Relaxation rate of a kinetically constrained three-state chain

In equilibrium the sites of an infinite chain independently hold 0, 1 or 2, with probabilities 1/2, 1/4 and 1/4. Site i is redrawn at rate 1 in the surroundings 0·0, 0·1, 1·1, 1·2, 2·1, 2·2 (the dot is site i), and is frozen otherwise. Bound the generator's gap Δ.

All bounds are rounded outwards (lower ones down, upper ones up). The percentage width comes from the printed bounds.

Minus the generator is H = Σhᵢ, where hᵢ = g(1 − average over site i), and the rate g depends on the context, which is written with a dot for that site. A site with 1 on its right is always mobile, so that string can spread to free any site, and only constants are invariant.

On 2 free sites (in parentheses) between fixed ones, the slowest blocks of H are
0(00,01,02,10,11,20,21)0: [[4,−1,−1,−1,0,−1,0], [−2,5,−1,0,−1,0,−1], [−2,−1,3,0,0,0,0], [−2,0,0,3,0,−1,0], [0,−2,0,0,3,0,−1], [−2,0,0,−1,0,3,0], [0,−2,0,0,−1,0,3]]/4, characteristic polynomial x(x − 1)²(8x² − 16x + 7)(2x² − 4x + 1), eigenvalues 0, (2 − √2)/2, (4 − √2)/4, 1 (×2), (4 + √2)/4, …
0(00,01,10,11,12,20,21,22)2: [[2,0,−1,0,0,−1,0,0], [0,2,0,−1,0,0,−1,0], [−2,0,5,−1,−1,−1,0,0], [0,−2,−2,6,−1,0,−1,0], [0,0,−2,−1,3,0,0,0], [−2,0,−1,0,0,5,−1,−1], [0,−2,0,−1,0,−2,6,−1], [0,0,0,0,0,−2,−1,3]]/4, characteristic polynomial x(2x − 1)(2x − 3)(x − 2)(8x² − 16x + 7)(2x² − 4x + 1), eigenvalues 0, (2 − √2)/2, 1/2, (4 − √2)/4, (4 + √2)/4, …

Upper bounds. A test function Σₓe^(ikx)uₓ gives Δ ≤ f/S, its Dirichlet form over its variance, per site. Below, [w] is 1 where the string w occurs and 0 elsewhere. For u = [00] at k = π, f sums probability × rate × |change|² over one direction of each move that contributes: 0(1→0)1 1/32 × 1/2 × 1; 0(2→0)1 1/32 × 1/2 × 1. S is the Fourier sum of the covariances at all distances. The best few distinct bounds from each length of string, with k the best multiple of π/2 or π/3 for each u:
u | mean | covariance at distance 0, 1, … | k | S | f | Δ ≤
[0] | 1/2 | 1/4 | 0 | 1/4 | 5/32 | 5/8
[00] | 1/4 | 3/16, 1/16 | π | 1/16 | 1/32 | 1/2
[10] | 1/8 | 7/64, −1/64 | π | 9/64 | 5/64 | 5/9
[022] | 1/32 | 31/1024, −1/1024, −1/1024 | π | 31/1024 | 9/512 | 18/31
[100] | 1/16 | 15/256, −1/256, −1/256 | π | 15/256 | 5/128 | 2/3
Optimizing u on 1, 2, 3, 4, 5 sites (2, 6, 18, 54, 162 parameters, 0.09 s) gives Δ ≤ 5/8, 0.257, 0.145, 0.122, 0.114 at k = 0, π, π, π, π.

Lower bounds. Let εₘ be the least nonzero level of m consecutive terms with the worst fixed boundary. Terms more than 1 apart commute, so their products are ≥ 0, and ‖h‖ ≤ 1. Squaring the block and adding its translates, as Knabe did, then gives Δ ≥ (mεₘ − 1)/(m − 1), which no length below makes positive. More flexibly, a semidefinite program makes Σᵢⱼhᵢhⱼ/(m − |i − j|) − γΣhᵢ/m + Y⊗1 − 1⊗Y ≥ 0 on the block, where Y acts on the excited states of m − 1 terms, within each class of strings that they connect. Over all translates Y cancels and only distant products are missing, so H² ≥ γH and Δ ≥ γ.
m | largest matrix | εₘ ≥ | that boundary | unknowns in Y | γ | seconds
2 | 9 | 0.2928 | 0…0 | 18 | fails (≈ −0.36) | 0.02
3 | 27 | 0.0324 | 1…0 | 255 | fails (≈ −0.12) | 0.07
4 | 81 | 0.0424 | 1…0 | 2934 | 0.0161 | 5
5 | 243 | 0.0470 | 1…2 | – | not run | 0.2

What mattered at m = 4. Each version of that inequality is limited by a worst block state (uncertified), whose products at distance 0, 1, … add up to about the best γ, in units of its energy. With Y = 0 it has 14, 40, 36, 10% of its energy on successive terms (averaged over degenerate states), whereas Y forces equal shares.
version | % of its energy in the leading contexts | products by distance | γ
Y = 0 | 0·0: 26.1, 0·1: 25.1, 1·1: 13.5, 2·1: 13.5, the rest: 21.8 | 1.000, −1.291, 0.027, 0.004 | none
no products beyond distance 1 | 0·0: 31, 2·2: 17, 2·1: 17, 0·1: 16, the rest: 19 | 1.000, −1.123 | none
full | 0·0: 41, 2·2: 18, 1·2: 17, 0·1: 13, the rest: 11 | 1.0000, −1.0498, 0.0523, 0.0136 | 0.0161

So 0.0161 ≤ Δ ≤ 0.114, a width of 86% of the upper bound.